Temple's inequality by Wick ordering in three dimensions

(a) A particle in three dimensions has H = −∇² + V with V = x⁴/2 + x²y²/2 + y⁴/4 + y²z²/2 + z⁴/2 + 4x² + y² + 4z² (ħ²/2m = 1). E₀ is its lowest energy. Enclose E₀ from the mean and variance of H in a Gaussian.
(b) As in (a), with V = x⁴/2 + x²y²/2 + y⁴/4 + y²z²/2 + 2z⁴ + 4x² + y² + 4z².

Bounds are rounded outwards (lower ones down, upper ones up), and energy variances are rounded up. Gaps and percentages come from the rounded numbers as printed.

(a) The ground state is unchanged by every reversal of coordinates that keeps V; let E₁ be the next such level. With V₀ = 4x² + 16y²/9 + 4z²,
  V − V₀ = (1/2)(x² − z²/2)² + (1/4)(y² − 14/9)² + 3z⁴/8 + x²y²/2 + x²z²/2 + y²z²/2 − 49/81
V₀'s first such excited state is the one that grows as y² times its Gaussian, at 2 + 4/3 + 2 + 8/3 + 8/3 = 32/3, so E₁ ≥ 32/3 − 49/81 > 10 = ρ. If E₁ ≥ ρ, then (H − E₀)(H − ρ) ≥ 0, so a state of mean energy η < ρ and variance σ² gives Temple's bounds η − σ²/(ρ − η) ≤ E₀ ≤ η.

If a Gaussian φ² gives x the variance α, the Wick powers :x²: = x² − α, :x³: = x³ − 3αx and :x⁴: = x⁴ − 6αx² + 3α² are orthogonal, with ⟨(:xⁿ:)²⟩ = n!αⁿ. Mixed powers are their products. In them, the constant term of Hφ/φ is η and the rest gives σ².

Take φ = e^(−x² − 3y²/4 − z²), with variances (1/4, 1/3, 1/4). Then
  Hφ/φ = x⁴/2 + x²y²/2 + y⁴/4 + y²z²/2 + z⁴/2 − 5y²/4 + 11/2
    = (1/2):x⁴: + (1/2):x²y²: + (1/4):y⁴: + (1/2):y²z²: + (1/2):z⁴: + (11/12):x²: − (1/2):y²: + (11/12):z²: + 87/16
  σ² = (1/2)²(3/32) + (1/2)²(1/36) + (1/4)²(8/27) + (1/2)²(1/36) + (1/2)²(3/32) + (11/12)²(1/8) + (1/2)²(2/9) + (11/12)²(1/8) ≤ 0.345
with 30% of that from :x²:. So η = 87/16 and E₀ ≥ 87/16 − 0.345/(10 − 87/16) > 5.3618.

Take φ = e^(−9x²/8 − 2y²/3 − 9z²/8), with variances (2/9, 3/8, 2/9). Then
  Hφ/φ = x⁴/2 + x²y²/2 + y⁴/4 + y²z²/2 + z⁴/2 − 17x²/16 − 7y²/9 − 17z²/16 + 35/6
    = (1/2):x⁴: + (1/2):x²y²: + (1/4):y⁴: + (1/2):y²z²: + (1/2):z⁴: − (5/24):x²: + (1/144):y²: − (5/24):z²: + 37369/6912
  σ² = (1/2)²(128/2187) + (1/2)²(1/36) + (1/4)²(243/512) + (1/2)²(1/36) + (1/2)²(128/2187) + (5/24)²(8/81) + (1/144)²(9/32) + (5/24)²(8/81) ≤ 0.0815
with 36% of that from :y⁴:. So η = 37369/6912 and E₀ ≥ 37369/6912 − 0.0815/(10 − 37369/6912) > 5.3886.

So 5.3886 ≤ E₀ ≤ 5.4064, a gap of 0.33% of the zero-point energy. Numerically (uncertified) E₀ ≈ 5.40064. On the same scale the lower bounds 5.3618 and 5.3886 miss it by 0.72% and 0.22%, and the upper bounds 5.4375 and 5.4064 by 0.68% and 0.11%.

(b) With V₀ = 4x² + 9y²/4 + 25z²/4,
  V − V₀ = (1/2)(x² + y²/2 − 1)² + (1/8)(y² + 2z² − 3)² + (3/2)(z² − 1/4)² + x² − 55/32
V₀'s first such excited state is the one that grows as y² times its Gaussian, at 2 + 3/2 + 5/2 + 3 + 3 = 12, so E₁ ≥ 12 − 55/32 > 51/5 = ρ.

Take φ = e^(−5x²/4 − 3y²/4 − 5z²/4), with variances (1/5, 1/3, 1/5). Then
  Hφ/φ = x⁴/2 + x²y²/2 + y⁴/4 + y²z²/2 + 2z⁴ − 9x²/4 − 5y²/4 − 9z²/4 + 13/2
    = (1/2):x⁴: + (1/2):x²y²: + (1/4):y⁴: + (1/2):y²z²: + 2:z⁴: − (89/60):x²: − (11/20):y²: + (19/60):z²: + 169/30
  σ² = (1/2)²(24/625) + (1/2)²(4/225) + (1/4)²(8/27) + (1/2)²(4/225) + 2²(24/625) + (89/60)²(2/25) + (11/20)²(2/9) + (19/60)²(2/25) ≤ 0.442
with 40% of that from :x²:. So η = 169/30 and E₀ ≥ 169/30 − 0.442/(51/5 − 169/30) = 56888/10275 > 5.536.

Take φ = e^(−13x²/12 − 2y²/3 − 4z²/3), with variances (3/13, 3/8, 3/16). Then
  Hφ/φ = x⁴/2 + x²y²/2 + y⁴/4 + y²z²/2 + 2z⁴ − 25x²/36 − 7y²/9 − 28z²/9 + 37/6
    = (1/2):x⁴: + (1/2):x²y²: + (1/4):y⁴: + (1/2):y²z²: + 2:z⁴: + (347/1872):x²: − (23/3744):y²: − (97/144):z²: + 363815/64896
  σ² = (1/2)²(1944/28561) + (1/2)²(81/2704) + (1/4)²(243/512) + (1/2)²(81/4096) + 2²(243/8192) + (347/1872)²(18/169) + (23/3744)²(9/32) + (97/144)²(9/128) ≤ 0.214
with 55% of that from :z⁴:. So η = 363815/64896 and E₀ ≥ 363815/64896 − 0.214/(51/5 − 363815/64896) > 5.559.

So 5.559 ≤ E₀ ≤ 5.607, a gap of 0.86% of the zero-point energy. Numerically (uncertified) E₀ ≈ 5.5934. On the same scale the lower bounds 5.536 and 5.559 miss it by 1.0% and 0.62%, and the upper bounds 5.634 and 5.607 by 0.73% and 0.24%.